Lattice gas on the star lattice, with a hard core, V₅, V₆ and V₇

The infinite star lattice has sites (0,−5), (−5,0), (5,0), (3,1), (1,3), (0,5), repeated with periods (4,4) and (−4,8), with metric R² = x² + xy + y². Each site has an occupation n = 0 or 1, and H = Σ V nᵢnⱼ, counting each pair once, with couplings labelled by symmetry class. No two particles may form a pair of class 1, 2, 3 or 4.

class | R² | example | pairs per site
1 | 3 | (5,0) to (3,1) | 1
2 | 4 | (3,1) to (1,3) | 1/2
3 | 13 | (5,0) to (1,3) | 2
4 | 25 | (5,0) to (0,5) | 1
5 | 27 | (7,0) to (1,3) | 1
6 | 28 | (5,0) to (−1,4) | 1
7 | 39 | (−4,1) to (1,3) | 2

Bound the least energy per site E₀ at each density θ from 0 to close packing, for (V₅, V₆, V₇) = (3, −3, 1), (3, 2, 2), (−10, −11, 8) and (5, 2, −5).

With spatial averages θ = ⟨n⟩ and P = ⟨nᵢnⱼ⟩, the energy per site is E = V₅P₅ + V₆P₆ + 2V₇P₇. An inequality that holds in every state of a small cluster can be averaged over all the cluster's symmetry images. That makes it a linear constraint on these moments in any configuration, periodic or not. Below, a, b, c, … are the values on a cluster's sites, in order, and brackets give the classes of their pairs. Coexisting domains of two structures attain the chord between their points (θ, E). Kanamori's method proves a chord to be E₀ by writing E minus the chord as a sum of nonnegative terms.

For (3, −3, 1), E = 3P₅ − 3P₆ + 2P₇. A search of periodic cells suggests these structures, with moments (θ, P₅, P₆, P₇):
I: the empty lattice; (0, 0, 0, 0); E = 0
II: particles only where x − y ≡ 2 mod 8 (12-site cell); (1/6, 0, 1/6, 0); E = −1/2
III: particles only where 8x + y ≡ 1, 11 mod 18 (18-site cell); (2/9, 1/9, 1/6, 1/18); E = −1/18

On the triangle a (3,−4), b (5,0), c (1,3) [bc excluded; ab in class 6; ac in 7], the integer N = b+c−a has ⟨N⟩ = θ and ⟨N²⟩ = 3θ − 2P₆ − 2P₇, so N(N−1) ≥ 0 gives L₁ = θ − P₆ − P₇ ≥ 0.
Chord I–II is exact, as E + 3θ = 3L₁ + 3P₅ + 5P₇ ≥ 0.
On the 6-site cluster a (4,−3), b (4,−1), c (5,0), d (7,0), e (3,1), f (1,3) [ab, ac, ae, bc, bd, be, bf, cd, ce, cf, de, ef excluded; ad, af, df in 5], N = a+b+c+d+e+f has ⟨N⟩ = 6θ and ⟨N²⟩ = 6θ + 6P₅, so (N−1)(N−2) ≥ 0 gives L₂ = 1 − 6θ + 3P₅ ≥ 0.
On a (1,−4), b (−1,−3), c (−3,−1), d (4,−1), e (−4,1), f (3,1), g (−4,3), k (1,3), l (−3,4), m (−1,4), add these lines, whose means follow the arrows:
  −(c + e + g + k + l + m) → −6θ
  em − ad → 0, in class 5
  ag + bl + cm + dl + ek + fg → 6P₇
  ck − bf → 0, in a further class 8′, with R² = 48
Over 43 allowed states the least sum is −1, so L₃ = 1 − 6θ + 6P₇ ≥ 0.
Chord II–III is exact, as E − (8θ − 11/6) = 3L₁ + L₂ + (5/6)L₃ ≥ 0.
On a (4,−1), b (5,0), c (3,1), d (1,3), e (−1,4), f (0,5) [ab, ac, ad, ae, bc, bd, bf, cd, ce, cf, de, df, ef excluded; af, be in 6], N = a+b+c+d+e+f has ⟨N⟩ = 6θ and ⟨N²⟩ = 6θ + 4P₆, so (N−1)(N−2) ≥ 0 gives L₄ = 1 − 6θ + 2P₆ ≥ 0.
Also 2/9 − θ = (1/3)L₁ + (1/18)L₃ + (1/6)L₄, so III is close-packed.

So at chemical potential μ the ground state has θ = 1/6 for −3 < μ < 8. A linear program at fixed θ also bounds E₀, starting from the range that the one-site moment leaves each term alone (Fréchet's inequalities). The table gives its bound at the θ of II and III as larger clusters are admitted, and the worst gap there, relative to |E| = 1/2 of II.

θ | 1/6 | 2/9 | gap
each term alone (Fréchet) | −1/2 | −2/3 | 122%
plus L on ≤ 3 sites | −1/2 | −2/3 | 122%
plus L on ≤ 6 sites | −1/2 | −1/3 | 56%
plus L on ≤ 10 sites | −1/2 | −1/18 | 0

For (3, 2, 2), E = 3P₅ + 2P₆ + 4P₇. The candidates are:
I: θ = 0, E = 0
IV: particles only where x − y ≡ 4 mod 6 (6-site cell); (1/6, 0, 0, 0); E = 0
III: θ = 2/9, E = 8/9

Chord I–IV is exact, as E = 3P₅ + 2P₆ + 4P₇ ≥ 0.
Chord IV–III is exact, as E − (16θ − 8/3) = L₂ + (2/3)L₃ + L₄ ≥ 0.
So θ = 1/6 for 0 < μ < 16. At θ = 2/9 the linear program's bound, with Fréchet's inequalities always kept, drops from 8/9 to 5/9 without L₂, 2/3 without L₃ and 5/9 without L₄. No other single L matters there.

For (−10, −11, 8), E = −10P₅ − 11P₆ + 16P₇. The candidates are:
I: θ = 0, E = 0
V: particles only at (4,−3), (−8,−1), (7,0), (1,3), (9,4), (−1,9), with periods (16,−8), (4,16) (36-site cell); (1/6, 1/6, 1/12, 0); E = −31/12
VI: particles only at (0,−5), (4,−3), (−8,−1), (7,0), (−4,1), (1,3), (9,4), (−1,9), with periods (16,−8), (4,16) (36-site cell); (2/9, 1/6, 1/6, 1/18); E = −47/18

On (7,0), (1,3), (0,5) [bc excluded; ab in 5; ac in 7], (b+c−a)(b+c−a−1) ≥ 0 gives L₅ = θ − P₅ − P₇ ≥ 0.
On a (3,1), b (−3,4), c (−5,0), d (1,−4) [ab in 5; bc, cd in 6; da in 7], one of a = b, b = c, c = d, d ≠ a must fail. Their failure rates obey (2θ − 2P₅) + 2(2θ − 2P₆) + (1 − 2θ + 2P₇) ≥ 1, or L₆ = 2θ − P₅ − 2P₆ + P₇ ≥ 0.
Chord I–V is exact, as E + (31/2)θ = (9/2)L₅ + (11/2)L₆ + 15P₇ ≥ 0.
Chord V–VI is exact, as E − (−(1/2)θ − 5/2) = (5/2)L₃ + (9/2)L₅ + (11/2)L₆ ≥ 0.
So θ = 1/6 for −31/2 < μ < −1/2. At θ = 2/9 the linear program's bound drops from −47/18 to −53/18 without L₃. No other single L matters there.

For (5, 2, −5), E = 5P₅ + 2P₆ − 10P₇. The candidates are:
I: θ = 0, E = 0
VII: particles only at (3,−4), (−4,1), (1,3), with periods (12,0), (0,12) (18-site cell); (1/6, 0, 0, 1/6); E = −5/3
III: θ = 2/9, E = 1/3

Chord I–VII is exact, as E + 10θ = 10L₁ + 5P₅ + 12P₆ ≥ 0.
Chord VII–III is exact, as E − (36θ − 23/3) = 10L₁ + (5/3)L₂ + 6L₄ ≥ 0.
So θ = 1/6 for −10 < μ < 36.

The searches whose results were kept took 0.1 s, with candidate clusters and inequalities already listed.